Ground state of 17 particles with the Coulomb repulsion 1/r on a sphere under gravity

17 identical classical particles lie on the sphere ρ² + z² = 1, each with the energy U = 2(1 + z) (ρ is the distance from the z axis). Each of the 136 pairs adds v = 1/r, with r the straight-line distance. Enclose the lowest energy E₀ over all configurations.

Bounds are rounded outwards (lower ones down, upper ones up). Gaps come from the printed bounds.

The tangent in r² at r = 1.46 gives v ≥ 1.0273 − 0.16067r² (rounded outwards). All points lie in a ball of squared radius 1, so Σ_pairs r² ≤ 289, while U ≥ 0, and E₀ ≥ 93.2.

The best of 600 numerical descents (point group C4v), with its particles grouped by place on the meridian, and with distances and energies from the unrounded positions:
particles | ρ | z | azimuths φ (°) | nearest r | ΣU | Σv within
4 | 0.773 | 0.635 | 0 90 180 270 | 0.952 | 13.08 | 4.96
4 | 1 | 0.001 | 45 135 225 315 | 0.825 | 8.00 | 3.83
4 | 0.934 | −0.358 | 0 90 180 270 | 0.774 | 5.14 | 4.10
4 | 0.649 | −0.761 | 45 135 225 315 | 0.691 | 1.91 | 5.90
1 | 0 | −1 | – | 0.691 | 0 | 0
Pairs between rows add 12.95 (1 with 2), 11.11 (1 with 3), 9.50 (1 with 4), 2.21 (1 with 5), 14.09 (2 with 3), 12.63 (2 with 4), 2.83 (2 with 5), 15.60 (3 with 4), 3.53 (3 with 5), 5.79 (4 with 5). The total, verified and rounded up, gives E₀ ≤ 137.16.

Let K(x, x′) = Σ_m K_m(s, s′) cos m(φ − φ′), s being the place on the meridian. If each K_m is a positive semidefinite form in a few functions of s, then Σ_ij K, with i = j included, is a sum of squares. Subtracting it and sharing the one-body terms among the pairs gives E₀ ≥ 136 min [v − 2K(x, x′) + W(x) + W(x′)] with W = [U − K(x, x)]/16. With functions adapted to the trial configuration above, a semidefinite program picks K at sampled positions, and the minimum is then bounded rigorously on small cells that cover all positions. Its dual, the relaxed optimum, is a pair distribution that no configuration need have. The table gives its (uncertified) particle count and mean z in zones cut midway between the rows above. Gaps are relative to 17a|v′(a)| = 22.0, with a = 0.774 the median nearest distance.
functions for m = 0, 1, … | relaxed optimum | lower bound | gap | seconds
4 2 1 | 2.81 at 0.59, 5.04 at 0.07, 1.39 at −0.53, 7.74 at −0.72, 0.02 at −0.99 | 129.58 | 34% | 4.2
6 3 3 1 | 3.61 at 0.6, 2.97 at 0.02, 5.7 at −0.34, 4.22 at −0.83, 0.5 at −0.98 | 134.37 | 13% | 4.2
8 5 4 4 3 1 | 3.76 at 0.61, 4.08 at 0.07, 3.86 at −0.41, 4.35 at −0.74, 0.95 at −0.98 | 136.70 | 2.1% | 4.7
10 8 7 6 5 4 3 2 1 | 3.79 at 0.64, 4.4 at 0.03, 3.62 at −0.38, 4.39 at −0.75, 0.8 at −0.98 | 137.02 | 0.64% | 5.7
13 11 10 9 8 7 6 6 5 4 2 1 | 3.64 at 0.64, 4.57 at 0.04, 3.66 at −0.38, 4.26 at −0.75, 0.87 at −0.97 | 137.04 | 0.55% | 11

A harmonic costs nothing on a thin ring where its own sum vanishes. On the trial's first row of 4, the unrounded angles give Σ_ij cos m(φ − φ′) = 0, 0, 0, 16, 0, 0, 0, 16, 0, 0, 0 for m = 1 to 11. Of the best kernel's gap of 0.12 (with shares from unrounded values), 42% is the trial's Σ_ij K, led by m = 0 (25%) and m = 4 (16%). Passing from sampled positions to whole cells loses 19%, and the rest is pairs above the minimum.

The number n of particles with z > cos(11π/16) ≈ −0.556 is 12 in the trial and 11.65 in the best kernel's relaxed optimum. Adding up the table's zones by their means would give 11.87, but the cut runs through a zone. Once n is fixed, pairs with two, one or no particles there can have separate minima. For n = 12 a new kernel gives 66 × 1.00775 + 60 × 1.0077 + 10 × 1.00768 ≥ 137.05. One more kernel is made for n = 0 to 11 together and one for n = 13 to 17 together (33 s in all), and each n takes the best bound from any kernel, the earlier ones included:
n | E, at least
0 to 8 | 137.04
9 to 17 | 137.05
No value of n is ruled out. In all, 137.04 ≤ E₀ ≤ 137.16, a gap of 0.55% against the tangent's 200%.